Delsarte–Yudin bounds for 68 particles on the sphere S² with the long-range repulsion −r^(3/2)

N = 68 classical particles lie on the unit sphere in ℝ³, and r is the chord between two. The energy E sums −r^(3/2) over all 2278 pairs, and E₀ is its minimum.

Bounds are rounded outwards (lower ones down, upper ones up). Gaps come from the printed bounds, and shares of the gap are rounded so that they add up.

With t = x·y = 1 − r²/2, a pair has f(t) = −(2 − 2t)^(3/4). The zonal polynomials of S² are P₁ = t, P₂ = (3t² − 1)/2, P₃ = (5t³ − 3t)/2, P₄ = (35t⁴ − 30t² + 3)/8, P₅ = (63t⁵ − 70t³ + 15t)/8, P₆ = (231t⁶ − 315t⁴ + 105t² − 5)/16, … By the addition theorem, each structure factor S_k = 1 + (1/34) Σ_pairs P_k(t) is a sum of squares. For h = Σ c_k P_k,
E = 2312 c₀ − 34 h(1) + Σ_pairs (f − h) + 34 Σ_(k≥1) c_k S_k,
so E₀ ≥ 2312 c₀ − 34 h(1) if h ≤ f and c₁, c₂, … ≥ 0.

Where should h touch f? The uniform moments are ⟨t^j⟩ = 0, 1/3, 0, 1/5, 0, 1/7, 0, 1/9, 0, … If S₁ to S_m vanished, a particle's 67 partners would have Σ t^j = 68⟨t^j⟩ − 1 = −1, 65/3, −1, 63/5, −1, 61/7, −1, 59/9, −1, … up to j = m. Rule m, the Gauss or Radau quadrature for these sums, puts w partners at each root t of a polynomial. As f's derivatives are nonnegative, its Hermite interpolant there is an h ≤ f. Each has c_k ≥ 0, and proves E₀ ≥ 34 Σ w f. The last column is the rule's own 1 + Σ w P_(m+1)(t), which no real configuration can make negative. The table skips some m, and its entries are calculated from the unrounded t and w.
m | polynomial | t (w) | f(t) | lower bound | S_(m+1)
1 | 67t + 1 | −0.015 (67) | −1.701 | −3874 | −32
2 | (t + 1)(99t − 31) | −1 (16.74), 0.313 (50.26) | −2.828, −1.269 | −3778.1 | −35
3 | 96t² + 3t − 31 | −0.584 (33.46), 0.553 (33.54) | −2.375, −0.9196 | −3750.3 | −24
4 | (t + 1)(155t² − 56t − 31) | −1 (7.43), −0.302 (34.28), 0.663 (25.29) | −2.828, −2.050, −0.7439 | −3742.70 | −26
5 | 295t³ + 15t² − 171t − 3 | −0.779 (18.56), −0.018 (29.7), 0.745 (18.74) | −2.590, −1.704, −0.6030 | −3739.08 | −20
7 | 455t⁴ + 35t³ − 375t² − 15t + 36 | −0.864 (11.58), −0.354 (21.72), 0.313 (21.76), 0.828 (11.93) | −2.683, −2.110, −1.269, −0.4501 | −3736.833 | −16
10 | (t + 1)(4389t⁵ − 1365t⁴ − 3990t³ + 910t² + 665t − 65) | −1 (1.83), −0.809 (10.54), −0.409 (16.02), 0.091 (17.23), 0.559 (13.93), 0.879 (7.45) | −2.828, −2.623, −2.175, −1.566, −0.9094, −0.3460 | −3736.137 | −13
13 | degree 7 | −0.953 (4.05), −0.762 (8.78), −0.451 (12.08), −0.070 (13.42), 0.318 (12.66), 0.656 (10.01), 0.894 (5.99) | −2.779, −2.572, −2.223, −1.770, −1.262, −0.7559, −0.3134 | −3736.0440 | −3.3
14 | degree 8 | −1 (0.85), −0.909 (5.16), …, 0.334 (12.14), 0.660 (9.76), 0.894 (5.94) | −2.828, −2.731, …, −1.240, −0.7484, −0.3123 | −3736.0423 | 5.3
At m = 15, the rule has a root outside (−1, 1). Rule 14 has S₁₆ = 15, S₁₇ = −5.9, S₁₈ = −2.9, S₁₉ = 0.96, S₂₀ = −0.34.

For an explicit h of degree 5, round the nodes to −0.8, −0.8, 0, 0, 0.7, 0.7 (doubled where h is tangent). Calculated unrounded and shown to 5 decimals, f's divided differences are
order 0: −2.61353, −2.61353, −1.68179, −1.68179, −0.68173, −0.68173
order 1: 1.08897, 1.16467, 1.26134, 1.42866, 1.70433
order 2: 0.09462, 0.12085, 0.23902, 0.39381
order 3: 0.03278, 0.07878, 0.22113
order 4: 0.03067, 0.0949
order 5: 0.04282
h = −2.61353 + 1.08897(t + 0.8) + 0.09462(t + 0.8)² + 0.03278(t + 0.8)²t + 0.03067(t + 0.8)²t² + 0.04282(t + 0.8)²t²(t − 0.7)
= −1.68179 + 1.26134t + 0.14751t² + 0.06129t³ + 0.06921t⁴ + 0.04282t⁵
= −1.61878 + 1.31647 P₁ + 0.13789 P₂ + 0.04355 P₃ + 0.01582 P₄ + 0.00544 P₅.
Here f − h = (t + 0.8)²t²(t − 0.7)² f⁽⁶⁾(ξ)/720 ≥ 0, h(1) = −0.09961 and E₀ ≥ −3739.3.

Rule 14 violates S₁₇ ≥ 0. Linear programs go further, with h ≤ f proved in interval arithmetic.
degree | k > 14 held at S_k ≈ 0 | nearest shells t (w) with w ≥ 0.01, uncertified | lower bound | next S_k ≤ −0.002 (k ≤ 38) | seconds
17 | 17 | 0.336 (12.04), 0.661 (9.73), 0.894 (5.93) | −3736.0422 | S₁₈ = −8.8 | 0.08
18 | 17, 18 | 0.343 (11.69), 0.662 (9.65), 0.894 (5.92) | −3736.0419 | S₁₉ = −8.4 | 0.09
19 | 17, 18, 19 | 0.36 (10.54), 0.664 (9.49), 0.894 (5.9) | −3736.04151 | S₂₀ = −7.6 | 0.09
20 | 17, 18, 19, 20 | 0.398 (7.43), 0.667 (9.24), 0.894 (5.88) | −3736.04112 | S₂₁ = −7.4 | 0.1
38 | 17, 18, 19, 20, 21, 22, 23, 24, 25, 29, 30, 34, 35, 36, 37, 38 | 0.611 (5.58), 0.701 (4.83), 0.895 (5.78) | −3736.03962 | – | 0.1

The best of 1000 numerical descents has, numerically, the point group D2, 17 kinds of site and the Delaunay coordinations 5 (×12), 6 (×56), with t from −0.996 to 0.912. Its verified energy gives −3736.03962 ≤ E₀ ≤ −3736.03175. Random positions average −3681.80, so the correlation energy (the amount that the upper bound saves) is 54.23. Relative to the correlation energy, the gap is 254% at degree 1, 78% at 2, 26% at 3, 12% at 4, 5.6% at 5, 1.5% at 7, 0.19% at 10, 0.023% at 13, 0.019% at 14, 0.019% at 17, 0.019% at 18, 0.018% at 19, 0.017% at 20 and 0.015% at 38.

Of the remaining gap of 0.00787, Σ (f − h) supplies 43.1% (all shares are uncertified, and from unrounded values). Here the trial's pairs are assigned to the relaxed optimum's nearest shell in t, for the first 7 of 15:
r | partners, relaxed | partners, trial | share of gap
0.458 | 5.78 | 5.82 | 34.4%
0.773 | 4.83 | 4.76 | 2.0%
0.882 | 5.58 | 5.88 | 0.2%
1.099 | 1.93 | 2.53 | under 0.1%
1.155 | 6.96 | 5.65 | under 0.1%
1.257 | 4.23 | 5.12 | under 0.1%
1.415 | 4.14 | 3.59 | under 0.1%
The S_k supply 56.9%, with 28.4% from those that the next table leaves out. Forbidding P_k at degree 38 adds the last column to the relative gap. A 0 means zero within the solvers' tolerance.
k | c_k | relaxed S_k | trial S_k | share of gap | loss
1 | 1.32 | 0 | 0 | 0% | 3500%
2 | 0.146 | 0 | 5.3×10⁻⁸ | under 0.1% | 204%
10 | 0.000928 | 0 | 0.016 | 6.6% | 0.29%
11 | 0.000476 | 0 | 0.039 | 8.0% | 0.14%
12 | 0.000197 | 0 | 0.061 | 5.2% | 0.060%
13 | 6.93×10⁻⁵ | 0 | 0.023 | 0.7% | 0.018%
14 | 0 | 0.35 | 2.2 | 0% | 0
15 | 0 | 9.7 | 7.2 | 0% | 0
16 | 0 | 3.0 | 1.9 | 0% | 0
17 | 2.67×10⁻⁵ | 0 | 0.69 | 8.0% | 0.0028%

No slack term can exceed the gap, so a ground state has every r ≥ 0.2 (by interval bounds on the last f − h; the trial's least is 0.420) and S₁ ≤ 0.00787/(34c₁) ≤ 0.00018, or |Σx| ≤ 0.12.